Ising model on the close-packed bilayer, with J₁, J₁′, J₃, W₁, W₂ and h

The infinite close-packed bilayer consists of the integer points (x, y, z) with z = 0 or 1 and x − y ≡ z mod 3, with metric R² = x² + xy + y² + 2z². Each site has a spin σ = ±1, and H = Σ J σᵢσⱼ + Σ W σᵢσⱼσₖ − Σ h σᵢ, counting each pair once, with couplings labelled by symmetry class. W₁ acts on every image of the equilateral triangle (0,0,0), (1,1,0), (−1,2,0) (1 per site). W₂ acts on every image of the equilateral triangle (0,0,0), (1,1,0), (1,0,1) (3 per site).

class | R² | example | pairs per site
1 | 3 | (0,0,0) to (1,1,0), Δz = 0 | 3
1′ | 3 | (0,0,0) to (1,0,1), Δz = ±1 | 3/2
3 | 9 | (0,0,0) to (3,0,0), Δz = 0 | 3

Bound the ground-state energy per site, E₀, for (J₁, J₁′, J₃, W₁, W₂, h) = (5, −2, 3, −3, 2, 9), (8, 7, −2, 1, 4, 47) and (4, 2, −3, −1, 1, 35).

With spatial averages M = ⟨σ⟩, C = ⟨σᵢσⱼ⟩ and T = ⟨σᵢσⱼσₖ⟩, the energy per site is E = 3J₁C₁ + (3/2)J₁′C₁′ + 3J₃C₃ + W₁T₁ + 3W₂T₂ − hM. An inequality that holds in every state of a small cluster can be averaged over all the cluster's symmetry images. That makes it a linear constraint on these moments in any configuration, periodic or not. Below, a, b, c, … are the values on a cluster's sites, in order, and brackets give the classes of their pairs. Each step adds a constraint that the last optimum violates, and minimizes E again. The steps were picked from a wider search, with the final certificate known.

For (5, −2, 3, −3, 2, 9), E = −9M + 15C₁ − 3C₁′ + 9C₃ − 3T₁ + 6T₂. Term by term, E ≥ −45 at the moments (M, C₁, C₁′, C₃, T₁, T₂) = (1, −1, 1, −1, 1, −1).
On the pair a (0,0,0), b (1,1,0) [in class 1], L₁ = ⟨(1−a)(1−b)⟩ = 1 − 2M + C₁ ≥ 0. It was −2 at the last optimum; now linear programming gives E ≥ −36 at (0, −1, 1, −1, 1, −1).
On the equilateral triangle a (0,0,0), b (1,1,0), c (−1,2,0) [all pairs in class 1], ⟨(a+b+c)²⟩ = 3 + 6C₁ ≥ 1, as the sum is odd, so L₂ = 1 + 3C₁ ≥ 0. It was −2; now E ≥ −29 at (1/3, −1/3, 1, −1, 1, −1).
On (0,0,0), (3,0,0), (0,3,0) [all pairs in class 3], (a+b+c)² ≥ 1 gives L₃ = 1 + 3C₃ ≥ 0. It was −2; now E ≥ −23 at (1/3, −1/3, 1, −1/3, 1, −1).
On (0,0,0), (1,1,0), (1,0,1) [ab in class 1; ac, bc in 1′], (a+b−c)² ≥ 1 gives L₄ = 1 + C₁ − 2C₁′ ≥ 0. It was −4/3; now E ≥ −21 at (1/3, −1/3, 1/3, −1/3, 1, −1).
On (0,0,0), (1,1,0), (−1,2,0) [all pairs in class 1; abc in T₁], L₅ = ⟨(1−a)(1−b)(1−c)⟩ = 1 − 3M + 3C₁ − T₁ ≥ 0. It was −2; now E ≥ −15 at (1/3, −1/3, 1/3, −1/3, −1, −1).
On (0,0,0), (1,1,0), (1,0,1) [ab in 1; ac, bc in 1′; abc in T₂], L₆ = ⟨(1−a)(1−b)(1+c)⟩ = 1 − M + C₁ − 2C₁′ + T₂ ≥ 0. It was −4/3; now E ≥ −14 at (−1/3, −1/3, 0, −1/3, 1, −1).
On the sites of L₆, L₇ = ⟨(1+a)(1+b)(1+c)⟩ = 1 + 3M + C₁ + 2C₁′ + T₂ ≥ 0. It was −4/3; now E ≥ −13 at (1/3, −1/3, −1/3, −1/3, −1, −1).
On the centred triangle a (0,0,0), b (3,0,0), c (1,1,0), d (0,3,0) [ac, bc, cd in 1; ab, ad, bd in 3], ⟨(a+b+c+d−1)²⟩ = 5 − 8M + 6C₁ + 6C₃ ≥ 1, so L₈ = 2 − 4M + 3C₁ + 3C₃ ≥ 0. It was −4/3; now E ≥ −87/7 at (1/7, −1/7, −1/7, −1/3, 1/7, −1).
On the regular tetrahedron a (2,−1,0), b (0,0,0), c (1,1,0), d (1,0,1) [ab, ac, bc in class 1; abd, acd, bcd in T₂], ⟨(1−a)(1−b)(1−c)(1+d) + (1+a)(1+b)(1+c)(1+d)⟩ = 2 + 2M + 6C₁ + 6T₂, so L₉ = 1 + M + 3C₁ + 3T₂ ≥ 0. It was −16/7; now E ≥ −9 at (3/5, 7/15, −1/15, −1/3, 3/5, −1).
The certificate is E + 9 = 3L₃ + 3L₅ + (3/2)L₆ + (3/2)L₉, in which no term is negative. From above, a search of periodic cells suggests σ = −1 only where x + y + z ≡ 0 mod 2 (4-site cell). Per cell 8 of 12, 2 of 6 and 8 of 12 pairs are antiparallel, and the moments are (0, −1/3, 1/3, −1/3, 0, 0), so E₀ = −9.
Relative to the ordering energy (a uniformly random configuration’s energy minus this one’s), 9, the gap went 400%, 300%, 222%, 156%, 133%, 67%, 56%, 44%, 38%, 0, and dropping one constraint reopens it to 42% (L₃), 33% (L₅), 27% (L₆) or 38% (L₉). The simpler choice of σ = +1 everywhere has moments (1, 1, 1, 1, 1, 1), so the certificate's nonzero terms are L₃ = 4 and L₉ = 8, and it lies 3·4 + (3/2)·8 = 24 above the lower bound.

For (8, 7, −2, 1, 4, 47), E = −47M + 24C₁ + (21/2)C₁′ − 6C₃ + T₁ + 12T₂. With L₁ to L₉, E ≥ −739/14 at (5/7, 3/7, −1, 1, −1, −1).
On the sites of L₄, (a+b+c)² ≥ 1 gives L₁₀ = 1 + C₁ + 2C₁′ ≥ 0. It was −4/7; now E ≥ −105/2 at (1, 1, −1, 1, −1, −1).
On (0,0,0), (1,0,1) [in class 1′], L₁₁ = ⟨(1−a)(1−b)⟩ = 1 − 2M + C₁′ ≥ 0. It was −2; now E ≥ −73/2 at (1/2, 0, 0, 1, −1, −1/2).
On (0,0,0), (1,1,0), (−1,2,0), add these lines, whose means follow the arrows:
  −(a + b + c) → −3M
  −(ab + ac + bc) → −3C₁
  3abc → 3T₁
Over 2³ states the least sum is −3, so L₁₂ = 1 − M − C₁ + T₁ ≥ 0. It was −1/2; now E ≥ −36 at (1/2, 0, 0, 1, −1/2, −1/2).
On a (0,0,0), b (1,1,0), c (−1,2,0), d (0,3,0), e (1,0,1), f (−1,1,1), g (0,2,1), add:
  −a − 2(b + c + e + f) → −9M
  bc → C₁
  4dg − (bg + cg) → 2C₁′
  −6ad → −6C₃
  2(bf + ce) − 4ag → 0, in a further class 2, with R² = 6
  efg → T₁
  abe + acf + aef + bcg + bdg + beg + cdg + cfg → 8T₂
Over 2⁷ states the least sum is −11, so L₁₃ = 11 − 9M + C₁ + 2C₁′ − 6C₃ + T₁ + 8T₂ ≥ 0. It was −4; now E ≥ −623/18 at (1/3, −1/3, −1/3, 23/27, −1, −1/9).
On the regular tetrahedron a (2,−1,0), b (0,0,0), c (1,1,0), d (1,0,1) [ab, ac, bc in 1; ad, bd, cd in 1′], ⟨(a+b+c+d−1)²⟩ = 5 − 8M + 6C₁ + 6C₁′ ≥ 1, so L₁₄ = 2 − 4M + 3C₁ + 3C₁′ ≥ 0. It was −4/3; now E ≥ −32 at (1/2, 0, 0, 1/3, −1/2, −1/2).
The certificate is E + 32 = (41/8)L₁ + 4L₆ + (21/8)L₁₁ + L₁₃ + (37/8)L₁₄. Take σ = −1 only where y + 2z ≡ 0 mod 4 (8-site cell). Per cell 12 of 24, 6 of 12 and 8 of 24 pairs are antiparallel, which matches the optimum, so E₀ = −32.
Relative to the ordering energy, 32, the gap went 65%, 64%, 14%, 13%, 8.2%, 0, and dropping one constraint reopens it to 2.2% (L₁₁), 13% (L₁₃) or 8.2% (L₁₄). Dropping just L₁ or L₆ costs nothing. The simpler choice of σ = −1 only where x + y ≡ 0 mod 3 (6-site cell) has moments (1/3, −1/3, 1/9, 1, −1, −1/9), so the certificate's nonzero term is L₁₁ = 4/9, and it lies (21/8)·(4/9) = 7/6 above the lower bound.

For (4, 2, −3, −1, 1, 35), E = −35M + 12C₁ + 3C₁′ − 9C₃ − T₁ + 3T₂. With L₁ to L₁₄, E ≥ −82/3 at (2/3, 1/3, 1/3, 1, 0, 0).
The certificate is E + 82/3 = (33/8)L₅ + (8/3)L₆ + (33/4)L₁₁ + (37/12)L₁₂ + (1/24)L₁₃ + (35/4)(1 − C₃). Take σ = −1 only where 3x + z ≡ 0 mod 9 (6-site cell). Per cell 6 of 18, 3 of 9 and 0 of 18 pairs are antiparallel, which matches the optimum, so E₀ = −82/3.
Relative to the ordering energy, 82/3, dropping one constraint reopens the gap to 4.4% (L₅), 9.8% (L₆), 21% (L₁₁) or 0.61% (L₁₃). Dropping just L₁₂ costs nothing. For general couplings the multipliers are (18J₁ + 3J₁′ + 7W₁ − 3W₂ − h)/8 on L₅, (h − 6J₁ − 3J₁′ − 3W₁)/3 on L₆, (3h − 18J₁ − 3J₁′ − 9W₁ − 3W₂)/4 on L₁₁, (24J₁ + 3J₁′ + 21W₁ − 9W₂ − h)/12 on L₁₂, (6J₁ + 3J₁′ + 3W₁ + 9W₂ − h)/24 on L₁₃ and (h − 6J₁ − 3J₁′ − 12J₃ − 3W₁ − 9W₂)/4 on (1 − C₃). Varying h alone, the proof holds for 27 ≤ h ≤ 36. Above 36 the structure is beaten by σ = +1 everywhere, with moments (1, 1, 1, 1, 1, 1).

The searches whose results were kept took 1 s.